Stability against breakup of charges (+2, −1, +2, −1, −1) of masses (10, 2, 1.5, 1, 1) in a plane

Five point charges move in a continuous plane, with H = Σ pᵢ²/2mᵢ + Σᵢ<ⱼ qᵢqⱼ/rᵢⱼ and ħ = 1. Particles 1 to 5 have charges +2, −1, +2, −1, −1 and masses 10, 2, 1.5, 1, 1. E is the bottom of the spectrum, at zero total momentum, with identical particles symmetric in space. Labels such as 12 name groups of particles. Is there a bound state, and by how much?

All bounds are rounded outwards (lower ones down, upper ones up), with T and the required −V rounded up. Percentages come from the printed numbers and, except the first trial function's, are rounded down.

By the HVZ theorem the continuum starts at the lowest breakup into two fragments. A trial energy proves binding only against lower bounds on those. A fragment with no attraction counts as 0, and a pair with attraction −g/r and ν = 1/mᵢ + 1/mⱼ has −2g²/ν. Triples are bounded below by a verified local energy (Barta) or by their pairs, and quadruples by a splitting into triples. Upper bounds come from Gaussians or from their own breakups. Rounded outwards:
12: g = 2, ν = 0.6, energy [−13.3334, −13.3333]
14, 15: g = 2, ν = 1.1, energy [−7.2728, −7.2727]
23: g = 2, ν = 7/6, energy [−6.8572, −6.8571]
34, 35: g = 2, ν = 5/3, energy −4.8
123: [−13.3557, −13.3333], not shown to be below its pair 12
124, 125: [−15.9900, −15.9218], at least 19% below its pair 12
134, 135: [−7.2864, −7.2727], not shown to be below its pair 14
145: [−10.8188, −10.7860], at least 48% below its pair 14
234, 235: [−8.9450, −8.9071], at least 29% below its pair 23
345: [−7.1999, −7.1738], at least 49% below its pair 34
1234, 1235: [−18.7441, −18.1333]
1245: [−16.8178, −16.3230]
1345: [−13.6645, −12.0727]
2345: [−9.7886, −9.2610]

The breakups, up to symmetry, are:
fragments | their charges | energy
124 + 35 | 0, +1 | [−20.7900, −20.7218]
345 + 12 | 0, +1 | [−20.5333, −20.5071]
1234 + 5 | +2, −1 | [−18.7441, −18.1333]
145 + 23 | 0, +1 | [−17.6760, −17.6431]
1245 + 3 | −1, +2 | [−16.8178, −16.3230]
234 + 15 | 0, +1 | [−16.2178, −16.1798]
123 + 45 | +3, −2 | [−13.3557, −13.3333]
1345 + 2 | +2, −1 | [−13.6645, −12.0727]
2345 + 1 | −1, +2 | [−9.7886, −9.2610]
134 + 25 | +3, −2 | [−7.2864, −7.2727]
245 + 13 | −3, +4 | 0
The lowest is 124 + 35.

A first trial function is exp(−Σ aᵢⱼrᵢⱼ²), with a₁₂ = 17, a₁₄ = a₁₅ = 0.035, a₂₃ = 0.031, a₃₄ = a₃₅ = 1.5 and the rest zero. Its kinetic energy is Σaν ≈ (17 × 0.6 + 2 × 0.035 × 1.1 + 0.031 × 7/6 + 2 × 1.5 × 5/3) ≈ 15.31. Each ⟨1/r⟩ is √(2π/Ω), where Ω is the pair's resistance in a network of conductances aᵢⱼ: Ω₁₂ = 0.05875, Ω₁₃ = 10.07, Ω₁₄ = Ω₁₅ = 10.26, Ω₂₃ = 10.09, Ω₂₄ = Ω₂₅ = 10.29, Ω₃₄ = Ω₃₅ = 0.6567, Ω₄₅ = 1.303. The potential energy is −2 × 10.34 + 4 × 0.7899 − 4 × 0.7826 − 2 × 0.7891 + 2 × 0.7814 − 4 × 3.093 + 2.196 ≈ −30.84. The total, about −15.53, is 25% short of −20.7900.

Sums of such Gaussians, symmetrized and with every aᵢⱼ locally optimized as a random search adds terms, under a growing cap on their widths, give in ball arithmetic the upper bounds U. Margins are relative, and rounded down.
Gaussians | U | margin below −20.7900 | below −20.7218 (no proof) | seconds
1 | −16.38 | −21.3% | −21.0% | 0.05
4 | −19.90 | −4.29% | −3.97% | 0.3
12 | −21.49 | 3.36% | 3.70% | 0.9
35 | −22.1167 | 6.38% | 6.73% | 2.1
100 | −22.2643 | 7.09% | 7.44% | 6.3
300 | −22.2927 | 7.22% | 7.58% | 32

U first passes −20.7900 with 12 Gaussians. The system is bound, by at least 1.50. A separate splitting of H into triples gives E ≥ −28.259, so the binding energy is at most 7.54.

In the last trial state (⟨1/r⟩ is rounded so as to raise the energy, and ⟨r⟩ is uncertified):
pairs | qᵢqⱼ | ⟨1/r⟩ | ⟨r⟩ | ⟨r⟩ of the pair alone
12 | −2 | 11.763 | 0.182 | 0.150
13 | +4 | 2.4122 | 0.576 | –
14, 15 | −2 | 4.4170 | 0.472 | 0.275
23 | −2 | 3.2085 | 0.562 | 0.292
24, 25 | +1 | 3.4062 | 0.510 | –
34, 35 | −2 | 4.0306 | 0.488 | 0.417
45 | +1 | 2.6890 | 0.609 | –
Its potential energy is thus V ≤ −44.583, and its kinetic energy is found to be T ≤ 22.823/m₁ + 18.455/m₂ + 4.5329/m₃ + 3.8807/m₄ + 3.8807/m₅. For other masses the same state, best dilated, gives E ≤ −V²/(4T). That proves binding if it's below each breakup whose fragments don't have opposite charges, since a 1/r tail binds any that do. For a fragment of three or more, lighter particles keep the lower bound, and ones f times as heavy at worst multiply it by f. For example:
change | T | E ≤ | those breakups ≥ | verdict
m₁ × 0.8 | 22.864 | −21.733 | −20.790 (124 + 35) | bound
m₁ × 1.25 | 21.837 | −22.755 | −24.788 (124 + 35) | undecided
m₂ × 0.8 | 24.601 | −20.198 | −20.790 (124 + 35) | undecided
m₂ × 1.25 | 20.448 | −24.301 | −24.788 (124 + 35) | undecided
m₃ × 0.8 | 23.049 | −21.558 | −20.534 (12 + 345) | bound
m₃ × 1.25 | 21.689 | −22.910 | −22.334 (12 + 345) | bound
m₄ × 0.8 | 23.264 | −21.359 | −20.790 (124 + 35) | bound
m₄ × 1.25 | 21.517 | −23.093 | −24.788 (124 + 35) | undecided
m₄ and m₅ × 0.8 | 24.234 | −20.504 | −20.534 (12 + 345) | undecided
m₄ and m₅ × 1.25 | 20.741 | −23.957 | −25.443 (124 + 35) | undecided
At the original masses it's enough that −V ≥ 43.058 > √(4 × 22.294 × 20.7900). The repulsions add up to at most 19.16 and can only raise thresholds, so they could all be 7.9% stronger.